Cutting a 16-site piece of the square lattice into fragments: lower bounds in the extended Hubbard model

The sites, with one orbital each, lie on a square grid:

                 1   2   3
 4   5   6   7   8   9  10  11
12  13              14  15  16

The 20 nearest-neighbour bonds are 1–2–3, 4–5–…–11, 12–13, 14–15–16, 1–8, 2–9, 3–10, 4–12, 5–13, 9–14, 10–15 and 11–16. The Hamiltonian is H = −t Σ hᵢⱼ + U Σ nᵢ↑nᵢ↓ + V Σ (nᵢ − 1)(nⱼ − 1), where hᵢⱼ = Σσ (c†ᵢσ cⱼσ + h.c.) hops along a bond. Here t = 1, U = 12 and V = 3 on the bonds, so energies are in units of t.

We bound E₀, the lowest energy of this finite lattice model with 16 electrons, using interacting pieces of at most six sites.

Bounds are rounded outwards (lower ones down, upper ones up, after a tiny safety margin that can shift even round values). Gaps and percentages come from the printed numbers.

From above, the best determinant found, which breaks spin symmetry with |n↑ − n↓| up to 0.95, gives −4.263 and a matrix-product state of bond dimension 200 gives E₀ ≤ −5.382, with a hopping energy of −9.94. For a lower bound, put xᵢ = nᵢ − 1 and qᵢ = xᵢ²/2. Since Σxᵢ = 0, the on-site terms equal 12Σqᵢ. If H is cut into pieces, E₀ is at least the sum of their lowest eigenvalues, each taken over all electron numbers N and spins S (Anderson's bound).

Start with the bonds. Each term is shared equally among those of the 20 pieces that contain it. Like pieces share a row.

piece | how many | N, S | energy ≥
−h₁₂ + 6q₁ + 4q₂ + 3x₁x₂ | 9 | 2, 0 | −1.23607
−h₂₉ + 4q₂ + 3q₉ + 3x₂x₉ | 3 | 2, 0 | −1.76557
−h₃,₁₀ + 6q₃ + 3q₁₀ + 3x₃x₁₀ | 3 | 2, 0 | −1.38601
−h₄,₁₂ + 6(q₄ + q₁₂) + 3x₄x₁₂ | 4 | 2, 0 | −1.00001
−h₉,₁₀ + 3(q₉ + q₁₀) + 3x₉x₁₀ | 1 | 2, 0 | −2.00001

So E₀ ≥ −9×1.23607 − 3×1.76557 − 3×1.38601 − 4×1.00001 − 2.00001 = −26.57942. The pieces' ground states disagree: ⟨q₉⟩ is 0.162 in {9, 14} but 0.250 in {9, 10} (the symmetry-averaged trial state has 0.042). Moving a little of a term to the piece where it contributes the higher energy raises the sum.

The next table tunes the shares, then adds a free-electron piece that spans the whole graph (its minimum is −Σ|one-electron levels|), and then lets overlapping pieces trade terms Sᵢ·Sⱼ, xᵢxⱼ and longer hops that cancel in the sum. A linking piece is a bond that those rings miss, with its neighbours if that makes at most six.

pieces | how many | sites in each | equal | tuned | free piece | trades | gap/hopping energy | seconds
bonds | 20 | 2 | −26.58 | −25.89 | −17.31 | −17.31 | 120% | 1.2
stars (a site and its neighbours) | 16 | 3–5 | −11.62 | −7.19 | −7.19 | −7.02 | 16% | 3.7
connected triples | 34 | 3 | −14.25 | −10.04 | −10.00 | −9.95 | 46% | 9.6
squares with linking pieces | 8 | 4–5 | −9.05 | −7.55 | −7.55 | −7.47 | 21% | 4.0
connected sets of four | 55 | 4 | −12.97 | −7.02 | −7.02 | −6.77 | 14% | 110
fused squares (joined in pairs where they share a bond) with linking pieces | 7 | 4–6 | −8.29 | −6.46 | −6.46 | −6.37 | 9.9% | 18

For the fused squares with linking pieces, the three steps remove 63%, 0% and 3% of the equal shares' gap. The connected sets of four end above the squares with linking pieces, although the latter have up to five sites.

Here is a whole certificate on the fused squares with linking pieces, with the shares from the column “tuned” rounded. A piece's slack is its mean in the trial state less its bound.

piece | copies | N, S | energy ≥ | slack
−h₁₂ − 0.6h₁₈ − 0.75(h₂₃ + h₂₉) − 0.45h₃,₁₀ − 0.4h₈₉ − 0.15h₉,₁₀ + 11.5q₁ + 11.75q₂ + 7.5q₃ − 0.45q₈ + 4.45q₉ + 0.85q₁₀ + 3x₁x₂ + 0.4x₁x₈ + 2.85x₂x₃ + 2.15x₂x₉ + 1.45(x₃x₁₀ + x₉x₁₀) − 0.1x₈x₉ | 1 | 5, 1/2 or 7, 1/2 | −1.337 | 0.231
−0.4h₁₈ − 0.3h₆₇ − 0.95h₇₈ − 0.6h₈₉ + 0.5q₁ + 0.2q₆ + 9.7q₇ + 12.45q₈ + 1.15q₉ + 2.6x₁x₈ + 1.95x₆x₇ + 2.35x₇x₈ + 3.1x₈x₉ | 1 | 4, 0 or 6, 0 | −0.755 | 0.204
−0.25(h₂₃ + h₂₉) − 0.55(h₃,₁₀ + h₉,₁₀) − 0.6h₉,₁₄ − 0.2h₁₀,₁₅ − 0.3h₁₄,₁₅ + 0.25q₂ + 4.5q₃ + 6.75q₉ + 5.6q₁₀ + 5.5q₁₄ + 0.6q₁₅ + 0.15x₂x₃ + 0.85x₂x₉ + 1.55x₃x₁₀ + 1.1x₉x₁₀ + 2.25x₉x₁₄ + 1.05x₁₀x₁₅ + 0.4x₁₄x₁₅ | 1 | 6, 0 | −0.894 | 0.280
−0.35(h₄₅ + h₅,₁₃) − 0.85h₅₆ − 0.5h₆₇ + 0.65(q₄ + q₁₃) + 12.4q₅ + 9.35q₆ + 0.25q₇ + 2.85(x₄x₅ + x₅x₁₃) + 3x₅x₆ + 0.45x₆x₇ | 1 | 5, 1/2 | −0.606 | 0.088
−0.65(h₄₅ + h₅,₁₃) − (h₄,₁₂ + h₁₂,₁₃) + 11.35(q₄ + q₁₃) − 0.5q₅ + 12q₁₂ + 0.15(x₄x₅ + x₅x₁₃) + 3(x₄x₁₂ + x₁₂x₁₃) | 1 | 3, 1/2 or 5, 1/2 | −1.042 | 0.028
−0.15h₅₆ − 0.2h₆₇ − 0.05h₇₈ + 0.1q₅ + 2.45q₆ + 2.05q₇ + 0.6x₆x₇ + 0.65x₇x₈ | 1 | 4, 0 | −0.146 | 0.024
−0.3h₉,₁₀ − 0.4h₉,₁₄ − (h₁₀,₁₁ + h₁₁,₁₆ + h₁₅,₁₆) − 0.8h₁₀,₁₅ − 0.7h₁₄,₁₅ − 0.35q₉ + 5.55q₁₀ + 12(q₁₁ + q₁₆) + 6.5q₁₄ + 11.4q₁₅ + 0.45x₉x₁₀ + 0.75x₉x₁₄ + 3(x₁₀x₁₁ + x₁₁x₁₆ + x₁₅x₁₆) + 1.95x₁₀x₁₅ + 2.6x₁₄x₁₅ | 1 | 6, 0 | −1.703 | 0.245

So E₀ ≥ −1.337 − 0.755 − 0.894 − 0.606 − 1.042 − 0.146 − 1.703 = −6.483. The slacks add up to 1.100, which is this certificate's gap up to rounding, and 25% of that lies in the piece on {2, 3, 9, 10, 14, 15}. The best entry in the table of all the cuts gives −6.37 ≤ E₀ ≤ −5.382.